A Delsarte–Yudin test of the roots of A₃ as a ground state of 1/r⁶ on S²

N = 12 classical particles lie on the unit sphere in ℝ³, and r is the chord between two. The energy E sums 1/r⁶ over all 66 pairs, and E₀ is its minimum. The candidate is the roots of A₃, normalized.

Bounds are rounded outwards (lower ones down, upper ones up). Unlike other decimals, differences from a bound (also as percentages) use its printed value, and shares of the slack are rounded so that they add up.

The Coxeter number is 4, so there are 3 × 4 roots. Each has its negative, 2 × 4 − 4 = 4 roots at 60°, as many at 120°, and the rest at 90°.

With t = x·y = 1 − r²/2, a pair has f(t) = 1/(2 − 2t)³. The zonal polynomials of S² are P₁ = t, P₂ = (3t² − 1)/2, P₃ = (5t³ − 3t)/2, P₄ = (35t⁴ − 30t² + 3)/8, P₅ = (63t⁵ − 70t³ + 15t)/8, … Decimals are calculated from unrounded values, and then rounded.
t | partners n | f | P₂ | P₃ | P₄ | P₅
−1 | 1 | 1/64 | 1 | −1 | 1 | −1
−1/2 | 4 | 1/27 | −1/8 | 7/16 | −37/128 | −23/256
0 | 2 | 1/8 | −1/2 | 0 | 3/8 | 0
1/2 | 4 | 1 | −1/8 | −7/16 | −37/128 | 23/256
So E/N = ½ Σ n f = 7627/3456. The candidate's structure factors S_k = 1 + Σ n P_k are S₁ = 0, S₂ = 0, S₃ = 0, S₄ = 7/16, S₅ = 0, so it's a 3-design. Any configuration's S_k are sums of squares, and for h = Σ c_k P_k,
2E/N = 12c₀ − h(1) + Σ n (f − h) + Σ_(k≥1) c_k S_k.
A bound needs h ≤ f and c₁, c₂, … ≥ 0.

Interpolating f at its own −1, −1/2, −1/2, 0, 0, 1/2, 1/2 gives Newton coefficients 1/64, 37/864, 1/16, 61/432, 107/432, 247/216, 145/36, and h = 56405/36288 + (1909/504) P₁ + (76805/18144) P₂ + (830/243) P₃ + (159/77) P₄ + (1552/1701) P₅ + (580/2079) P₆. It proves E₀/N ≥ 1.202, and misses the candidate by (c₄S₄ + c₆S₆)/2 ≈ 1.00.

In an ideal 4-design, the 11 partners would have Σt = −1, Σt² = 3, Σt³ = −1, Σt⁴ = 7/5. Radau quadrature puts them at −1 and the roots of 5t² − 1, that is at −1, −0.4472, 0.4472, with weights 1, 5, 5. Let h touch f nearby. The divided differences of f at −1, −3/7, −3/7, 3/7, 3/7 are
order 0: 1/64, 343/8000, 343/8000, 343/512, 343/512
order 1: 763/16000, 7203/80000, 93639/128000, 7203/2048
order 2: 5929/80000, 0.74844, 3.2498
order 3: 0.47203, 2.9182
order 4: 1.7124
Newton's products expand as
t + 1 = 1 + P₁
(t + 1)(t + 3/7) = 16/21 + (10/7) P₁ + (2/3) P₂
(t + 1)(t + 3/7)² = 118/147 + (402/245) P₁ + (26/21) P₂ + (2/5) P₃
(t + 1)(t + 3/7)²(t − 3/7) = 348/1715 + (204/343) P₁ + (36/49) P₂ + (4/7) P₃ + (8/35) P₄
So h = 0.84615 + 1.9465 P₁ + 1.8919 P₂ + 1.1673 P₃ + 0.3914 P₄. The slack f − h = (2401/10240000)(t + 1)(t + 3/7)²(t − 3/7)²(9863 − 16766t + 7303t²)/(1 − t)³ is nonnegative on [−1, 1). Hence E₀/N ≥ (12c₀ − h(1))/2 ≈ (12 × 0.84615 − 199783/32000)/2, and
1.955 ≤ E₀/N ≤ 2.207.

These bounds differ by 0.252, which is 11% of the upper bound. Of the slack, 2.5% comes from t = −1/2, 31.0% from t = 0, 32.5% from t = 1/2 and 34.0% from S₄. The candidate is not a ground state: numerical descent reaches a verified E/N ≤ 1.961, which is below the candidate's E/N by 0.246, or 98% of the gap. So 1.955 ≤ E₀/N ≤ 1.961.

Lower degrees give 0.5 (degree 1, contacts at −0.091), 1.0 (degree 2, contacts at −1, 0.2) and 1.69 (degree 3, contacts at −0.64, 0.39).